Lower bounds from spin-reflection positivity for a C₁₁H₁₁ radical with one octagon in the Pariser–Parr–Pople model

The molecule is C₁₁H₁₁, with the SMILES [CH2]C1=CC(=C)C=CC=CC1=C. Its 11 carbons, numbered in that order, have one π orbital each, and the 11 bonds are 1–2–3–4–5, 6–7–8–9–10–11, 2–10 and 4–6. The Hamiltonian is H = −t Σ hᵢⱼ + U Σ nᵢ↑nᵢ↓ + Σ Vᵢⱼ(nᵢ − 1)(nⱼ − 1), where hᵢⱼ = Σσ (c†ᵢσ cⱼσ + h.c.) hops along a bond. Here t = 2.4 eV and U = 11.13 eV. The geometry is idealized as flat, with bonds of 1.4 Å, regular rings and radial bonds from the rings. The last sum has each pair of atoms once. At r Å apart, Vᵢⱼ is the Mataga–Nishimoto form U/(1 + Ur/14.4) rounded to 0.01 eV, which at the shortest distances gives 5.35 eV at 1.40 Å, 3.98 eV at 2.328 Å and 3.82 eV at 2.472 Å.

E(M) is the lowest energy of this finite lattice model with 11 π electrons and Sᶻ = M, that is, with total spin at least M. We certify these energies and the spin gap.

Bounds are rounded outwards (lower ones down, upper ones up), unless marked ≈. Differences and percentages come from the printed numbers, and errors marked < are rounded up.

Atoms 1, 3, 5, 6, 8 and 10 form one sublattice, against five in the other, and we start from half the difference, M = 1/2. Exchange particles and holes for the down spins, with a sign on one sublattice. A state becomes a 462×462 matrix W, indexed by the occupations a of six up electrons and b of six down holes. H acts as L(W) = TW + WT + D∘W, where T is the spinless hopping, ∘ multiplies entries, and D(a, b) = ½Σᵢⱼ Vᵢⱼ(aᵢ − bᵢ)(aⱼ − bⱼ) with Vᵢᵢ = 11.13 eV. Moving one electron from atom 1 to 2 costs D = 11.13 − 5.35 = 5.78 eV. The matrix V has no eigenvalue below 4.52 eV, so the cross term −a·Vb is minus a Gram matrix.

Replacing a Hermitian W by |W| can't raise that term and changes no other, so some lowest state has W₀ ⪰ 0 (Lieb). If W ≻ 0 and L(W) ⪰ eW, then E(1/2) tr(W₀W) = tr(W₀L(W)) ≥ e tr(W₀W). This matrix form of Barta's bound needs only 462×462 factorizations for 213,444 amplitudes. The Hückel levels are ±5.309, ±4.157, ±3.711, ±1.804, ±0.934 and 0 eV. W = 1 has L(W) = 2T, so the lowest six give e ≈ 2×(−15.915) = −31.830 eV. The best determinant found gives −17.24102 eV and a converged Lanczos vector −19.15202 eV. Errors below are measured from the latter, as shares of the correlation energy between the two, 1.91100 eV.

The matrix exp(−βT) is a projected spin-density-wave state, and multiplying its entries by exp(−gD), a Jastrow factor, keeps it positive (β and g are in 1/eV). With tr W² = 1 and δ = 10⁻⁷ added to the diagonal, the largest e and the Rayleigh quotient bracket E(1/2) (a dash is below −100):

β | g = 0 | g = 0.02 | g = 0.05 | g = 0.07 | g = 0.1
0.15 | [−23.1, −14.2] | [−23.7, −13.4] | [−24.6, −12.0] | [−25.1, −11.1] | [−25.9, −9.7]
0.3 | [−70, −17.5] | [−27.6, −17.5] | [−21.3, −17.0] | [−21.9, −16.4] | [−22.9, −15.2]
0.4 | [–, −17.6] | [−58, −18.0] | [−20.9, −18.15] | [−20.8, −17.8] | [−21.7, −16.9]
0.7 | [–, −16.7] | [–, −17.7] | [−38, −18.58] | [−25.4, −18.78] | [−21.9, −18.53]
1.5 | [–, −15.5] | [–, −16.8] | [−65, −18.0] | [−48, −18.54] | [−37, −18.68]
3 | [–, −15.2] | [–, −16.5] | [−96, −17.8] | [−79, −18.35] | [−70, −18.56]

The best lower bound here, at β = 0.4 and g = 0.07, errs by 86%, and the best upper bound, at β = 0.7 and g = 0.07, by 19%. Lanczos vectors grown from W = 1 needn't be positive, so δ is tuned for their lower bounds.

steps | least eigenvalue of W | δ | E(1/2) ≥ | error | E(1/2) ≤ | error
4 | −0.03 | 0.1 | −24.42 | 276% | −16.142 | 158%
8 | −0.006 | 0.03 | −21.58 | 127% | −18.705 | 23%
12 | −0.003 | 0.03 | −24.51 | 280% | −19.044 | 5.7%
16 | −0.002 | 0.03 | −23.45 | 225% | −19.129 | 1.2%
24 | −2×10⁻⁴ | 0.003 | −20.16 | 53% | −19.15130 | 0.038%
32 | −3×10⁻⁵ | 3×10⁻⁴ | −19.30 | 7.7% | −19.15200 | 0.0010%
48 | 8×10⁻⁶ | 10⁻⁵ | −19.1557 | 0.19% | −19.15202 | <0.0006%

After 111 Lanczos steps, W's eigenvalues begin 0.815, 0.300, 0.232, 0.193 and 0.174. With δ = 10⁻⁹ it proves −19.15203 ≤ E(1/2) ≤ −19.15202 eV, in 3.2 s. Other sectors go the same way.

M | size of W | free electrons | E(M) ≥ | E(M) ≤ | E(M) − E(M − 1)
1/2 | 462 | −31.830 | −19.1521 | −19.1520 | –
3/2 | 330 | −29.962 | −18.0880 | −18.0879 | [1.0640, 1.0642]
5/2 | 165 | −26.354 | −15.8650 | −15.8649 | [2.2229, 2.2231]
7/2 | 55 | −18.932 | −11.4684 | −11.4683 | [4.3965, 4.3967]
9/2 | 11 | −10.618 | −6.1390 | −6.1389 | [5.3293, 5.3295]
11/2 | 1 | 0.000 | 0.0000 | 0.0000 | [6.1389, 6.1390]

So the ground state is a doublet, and the lowest state of higher spin is 1.0640 to 1.0642 eV above it, against 1.868 eV for free electrons.